From DQG towards DQG+T1+T2, one inequality at a time: H₂PBH, (5e, 5o)

The model geometry is C1, with these bond lengths in Å: B–P 1.83; B–H1 1.20; P–H2 1.41; P–H3 1.42. Angles: H2–P–B 106°, H3–P–B 109°, H1–B–P 134°. Dihedrals: H2–P–B–H1 154°, H3–P–B–H1 48°. H is the Coulomb Hamiltonian of 5 electrons in the 5 natural orbitals of a doublet CASSCF/cc-pVDZ solution, with 9 inner orbitals kept full. This finite model is defined by its integrals in double precision, and its lower bounds say nothing about the continuum.

Orbitals (main atomic weights; outer means beyond the valence shells):
1: σ(B–P); P 3p 48%, B 2p 19%, B 2s 11%
2: on P; P 3p 71%, B 2p 12%
3: on B; B 2p 78%, B 2s 16%
4: mixed; B 2p 47%, P 3p 16%, non-valence 24%
5: partly outer

The determinant Φ with occupations |22100⟩ and unpaired spins up lies at −367.0856 hartree. E is H's lowest doublet eigenvalue, in millihartree (mEh) from there, and −E will be called the correlation energy. Starting from the DQG lower bound, how much does each short violated inequality of type T1 or T2 buy?

Energy bounds are rounded outwards (lower ones down, upper ones up). The gaps and percentages that follow come from the printed numbers.

⟨H⟩ is linear in the one- and two-electron density matrices (the moments), so its minimum under conditions that every state obeys is a lower bound, here certified in interval arithmetic. The minimizing moments are called the optimum. With annihilators a, occupations n = a†a and their total N, ⟨B†B⟩ ≥ 0 for any linear combination B of monomials aa (D), a†a† (Q) or a†a (G). For aaa (T1) or a†aa (T2), the three-electron terms cancel in ⟨B†B + BB†⟩ ≥ 0. With S_z = S = 1/2, the sum rules are ⟨X(N↑ − 3)⟩ = ⟨X(N↓ − 2)⟩ = ⟨XS₊⟩ = 0 for X = 1 or a†a.

Full CI (75 doublet functions) gives a state Ψ with the leading weights |22100⟩ 0.970, |20120⟩ 0.014, |11111⟩ 0.0073, |20102⟩ 0.0029, |02102⟩ 0.0022, |21110⟩ 0.0011 and occupations 1.985, 1.956, 1.000, 0.040, 0.019. Ψ proves E ≤ −30.9206 and is numerically exact, so a lower bound's gap to that is its own slack. DQG gives E ≥ −32.180, a gap of 4.1% of the correlation energy, and DQG+T1+T2 gives E ≥ −30.9214 (0.0026%, in 3.0 s). Each step below finds a few monomials that expose a violation in the last optimum, imposes the condition on all their combinations (a small block of its matrix), and minimizes again. Progress is given as a share of the way from DQG to DQG+T1+T2. Moments are uncertified, and those of the DQG optimum include the occupations 1.983, 1.955, 1.000, 0.043, 0.020.

Step 1. The optimum violates T2 on orbitals 1 [σ(B–P)], 2 [on P], 4 [mixed] and 5 [partly outer]. Take B₁ = a†₄↑a₅↑a₁↑ and B₂ = a†₁↓a₂↓a₁↑ (braces are anticommutators).
rounded mean of | Ψ | DQG
{B₁†, B₁} = n₁↑(1−n₄↑)n₅↑ + (1−n₁↑)n₄↑(1−n₅↑) = n₄↑ − n₁↑n₄↑ + n₁↑n₅↑ − n₄↑n₅↑ | 0.0045 | 0.0023
{B₂†, B₂} = n₁↑(1−n₁↓)n₂↓ + (1−n₁↑)n₁↓(1−n₂↓) | 0.0033 | 0.0021
{B₁†, B₂} = [n₁↑ + (1−n₁↑)]a†₁↓a†₅↑a₄↑a₂↓ = a†₁↓a†₅↑a₄↑a₂↓ | −0.0031 | −0.0037
In the last column the cross term's size exceeds the Cauchy–Schwarz limit √(0.0023×0.0021) = 0.0022. For B = B₁ + B₂, ⟨B†B + BB†⟩ = 0.0023 + 0.0021 − 2×0.0037 = −0.0030, against 0.0016 in Ψ. Then E ≥ −32.101, up by 0.079, and 6.3% of the way.

Step 2. The optimum violates T1 on orbitals 1 [σ(B–P)], 2 [on P], 4 [mixed] and 5 [partly outer]. Take B₁ = a₄↑a₂↓a₁↑ and B₂ = a₅↑a₁↓a₁↑.
rounded mean of | Ψ | after step 1
{B₁†, B₁} = n₁↑n₂↓n₄↑ + (1−n₁↑)(1−n₂↓)(1−n₄↑) = 1 − n₁↑ − n₂↓ − n₄↑ + n₁↑n₂↓ + n₁↑n₄↑ + n₂↓n₄↑ | 0.0030 | 0.0026
{B₂†, B₂} = n₁↑n₁↓n₅↑ + (1−n₁↑)(1−n₁↓)(1−n₅↑) | 0.0041 | 0.0024
{B₁†, B₂} = [n₁↑ + (1−n₁↑)]a†₂↓a†₄↑a₅↑a₁↓ = a†₂↓a†₄↑a₅↑a₁↓ | −0.0031 | −0.0033
In the last column the cross term's size exceeds the Cauchy–Schwarz limit √(0.0026×0.0024) = 0.0025. For B = B₁ + B₂, ⟨B†B + BB†⟩ = 0.0026 + 0.0024 − 2×0.0033 = −0.0016, against 0.0009 in Ψ. Then E ≥ −32.064, up by 0.037, and 9.2% of the way.

Step 3. The optimum violates T1 on orbitals 1 [σ(B–P)], 2 [on P] and 5 [partly outer]. Take B₁ = a₅↓a₂↓a₁↑ and B₂ = a₅↓a₂↑a₁↓.
rounded mean of | Ψ | after step 2
{B₁†, B₁} = n₁↑n₂↓n₅↓ + (1−n₁↑)(1−n₂↓)(1−n₅↓) = 1 − n₁↑ − n₂↓ − n₅↓ + n₁↑n₂↓ + n₁↑n₅↓ + n₂↓n₅↓ | 0.0028 | 0.0025
{B₂†, B₂} = n₁↓n₂↑n₅↓ + (1−n₁↓)(1−n₂↑)(1−n₅↓) | 0.0003 | −0.0001
{B₁†, B₂} = [n₅↓ + (1−n₅↓)]a†₁↑a†₂↓a₂↑a₁↓ = a†₁↑a†₂↓a₂↑a₁↓ | 0.0008 | 0.0012
The last column's −0.0001 for B₂ is already impossible, and the cross term makes it worse. For B = B₁ − 2B₂, ⟨B†B + BB†⟩ = 0.0025 − 4×0.0001 − 4×0.0012 = −0.0027, against 0.0008 in Ψ. Then E ≥ −32.054, up by 0.010, and 10% of the way.

Step 4. The optimum violates T2 on orbitals 2 [on P], 3 [on B] and 4 [mixed]. Take B₁ = a†₃↓a₃↑a₂↑ and B₂ = a†₂↓a₄↑a₂↑.
rounded mean of | Ψ | after step 3
{B₁†, B₁} = n₂↑n₃↑(1−n₃↓) + (1−n₂↑)(1−n₃↑)n₃↓ = n₃↓ + n₂↑n₃↑ − n₂↑n₃↓ − n₃↑n₃↓ | 0.9772 | 0.9765
{B₂†, B₂} = n₂↑(1−n₂↓)n₄↑ + (1−n₂↑)n₂↓(1−n₄↑) | 0.0010 | 0.0006
{B₁†, B₂} = −[n₂↑ + (1−n₂↑)]a†₂↓a†₃↑a₄↑a₃↓ = −a†₂↓a†₃↑a₄↑a₃↓ | −0.0263 | −0.0340
In the last column the cross term's size exceeds the Cauchy–Schwarz limit √(0.9765×0.0006) = 0.0242. For B = B₁ + 20B₂, ⟨B†B + BB†⟩ = 0.9765 + 400×0.0006 − 40×0.0340 = −0.1435, against 0.3252 in Ψ. Then E ≥ −32.037, up by 0.017, and 11% of the way.

Step 5. The optimum violates T1 on orbitals 1 [σ(B–P)], 2 [on P], 4 [mixed] and 5 [partly outer]. Take B₁ = a₅↓a₅↑a₁↓ and B₂ = a₅↓a₄↑a₂↓.
rounded mean of | Ψ | after step 4
{B₁†, B₁} = n₁↓n₅↑n₅↓ + (1−n₁↓)(1−n₅↑)(1−n₅↓) = 1 − n₁↓ − n₅↑ − n₅↓ + n₁↓n₅↑ + n₁↓n₅↓ + n₅↑n₅↓ | 0.0040 | 0.0032
{B₂†, B₂} = n₂↓n₄↑n₅↓ + (1−n₂↓)(1−n₄↑)(1−n₅↓) | 0.0030 | 0.0024
{B₁†, B₂} = [n₅↓ + (1−n₅↓)]a†₁↓a†₅↑a₄↑a₂↓ = a†₁↓a†₅↑a₄↑a₂↓ | −0.0031 | −0.0033
In the last column the cross term's size exceeds the Cauchy–Schwarz limit √(0.0032×0.0024) = 0.0028. For B = B₁ + B₂, ⟨B†B + BB†⟩ = 0.0032 + 0.0024 − 2×0.0033 = −0.0010, against 0.0008 in Ψ. Then E ≥ −32.017, up by 0.020, and 13% of the way.

Step 6. The optimum violates T1 on orbitals 1 [σ(B–P)], 2 [on P], 4 [mixed] and 5 [partly outer]. Take B₁ = a₄↑a₂↓a₁↓ and B₂ = a₅↓a₁↓a₁↑.
rounded mean of | Ψ | after step 5
{B₁†, B₁} = n₁↓n₂↓n₄↑ + (1−n₁↓)(1−n₂↓)(1−n₄↑) = 1 − n₁↓ − n₂↓ − n₄↑ + n₁↓n₂↓ + n₁↓n₄↑ + n₂↓n₄↑ | 0.0048 | 0.0044
{B₂†, B₂} = n₁↑n₁↓n₅↓ + (1−n₁↑)(1−n₁↓)(1−n₅↓) | 0.0039 | 0.0030
{B₁†, B₂} = −[n₁↓ + (1−n₁↓)]a†₂↓a†₄↑a₅↓a₁↑ = −a†₂↓a†₄↑a₅↓a₁↑ | −0.0040 | −0.0043
In the last column the cross term's size exceeds the Cauchy–Schwarz limit √(0.0044×0.0030) = 0.0036. For B = B₁ + B₂, ⟨B†B + BB†⟩ = 0.0044 + 0.0030 − 2×0.0043 = −0.0012, against 0.0007 in Ψ. Then E ≥ −31.990, up by 0.027, and 15% of the way.

Step 7. The optimum violates T1 on orbitals 2 [on P], 4 [mixed] and 5 [partly outer]. Take B₁ = a₅↑a₄↓a₂↑ and B₂ = a₅↓a₄↑a₂↑.
rounded mean of | Ψ | after step 6
{B₁†, B₁} = n₂↑n₄↓n₅↑ + (1−n₂↑)(1−n₄↓)(1−n₅↑) = 1 − n₂↑ − n₄↓ − n₅↑ + n₂↑n₄↓ + n₂↑n₅↑ + n₄↓n₅↑ | 0.00318 | 0.00293
{B₂†, B₂} = n₂↑n₄↑n₅↓ + (1−n₂↑)(1−n₄↑)(1−n₅↓) | 0.00033 | 0.00000
{B₁†, B₂} = [n₂↑ + (1−n₂↑)]a†₄↓a†₅↑a₅↓a₄↑ = a†₄↓a†₅↑a₅↓a₄↑ | 0.00074 | 0.00114
In the last column B₂ has a mean square of about zero, which by Cauchy–Schwarz leaves no room for such a cross term. For B = B₁ − 2B₂, ⟨B†B + BB†⟩ = 0.00293 + 4×0.00000 − 4×0.00114 = −0.00163, against 0.00154 in Ψ. Then E ≥ −31.984, up by 0.006, and 16% of the way.

Step 8. The optimum violates T1 on orbitals 1 [σ(B–P)], 2 [on P], 4 [mixed] and 5 [partly outer]. Take B₁ = a₄↓a₂↓a₂↑ and B₂ = a₅↓a₂↓a₁↑.
rounded mean of | Ψ | after step 7
{B₁†, B₁} = n₂↑n₂↓n₄↓ + (1−n₂↑)(1−n₂↓)(1−n₄↓) = 1 − n₂↑ − n₂↓ − n₄↓ + n₂↑n₂↓ + n₂↑n₄↓ + n₂↓n₄↓ | 0.00408 | 0.00342
{B₂†, B₂} = n₁↑n₂↓n₅↓ + (1−n₁↑)(1−n₂↓)(1−n₅↓) | 0.00278 | 0.00290
{B₁†, B₂} = [n₂↓ + (1−n₂↓)]a†₂↑a†₄↓a₅↓a₁↑ = a†₂↑a†₄↓a₅↓a₁↑ | −0.00306 | −0.00345
In the last column the cross term's size exceeds the Cauchy–Schwarz limit √(0.00342×0.00290) = 0.00315. For B = B₁ + B₂, ⟨B†B + BB†⟩ = 0.00342 + 0.00290 − 2×0.00345 = −0.00058, against 0.00074 in Ψ. Then E ≥ −31.977, up by 0.007, and 16% of the way.

Some later steps, taken in the same way:
step | type | the block's lowest eigenvalue | E ≥ | of the way | gap over −E
10 | T1 | −0.00029 | −31.961 | 17% | 3.4%
15 | T1 | −0.00023 | −31.891 | 23% | 3.1%
20 | T2 | −0.00027 | −31.835 | 27% | 3.0%
30 | T1 | −0.00026 | −31.764 | 33% | 2.7%
40 | T1 | −0.000095 | −31.728 | 36% | 2.6%

At step 10, withdrawing the block of step 1, 2, 3, 4, 5, 6, 7 or 8 would cost under 0.001, 0.011, 0.013, 0.007, 0.020, 0.026, 0.003 or 0.015 mEh. After step 40, the whole matrices still have an eigenvalue of −0.0012 in T1 and −0.0018 in T2.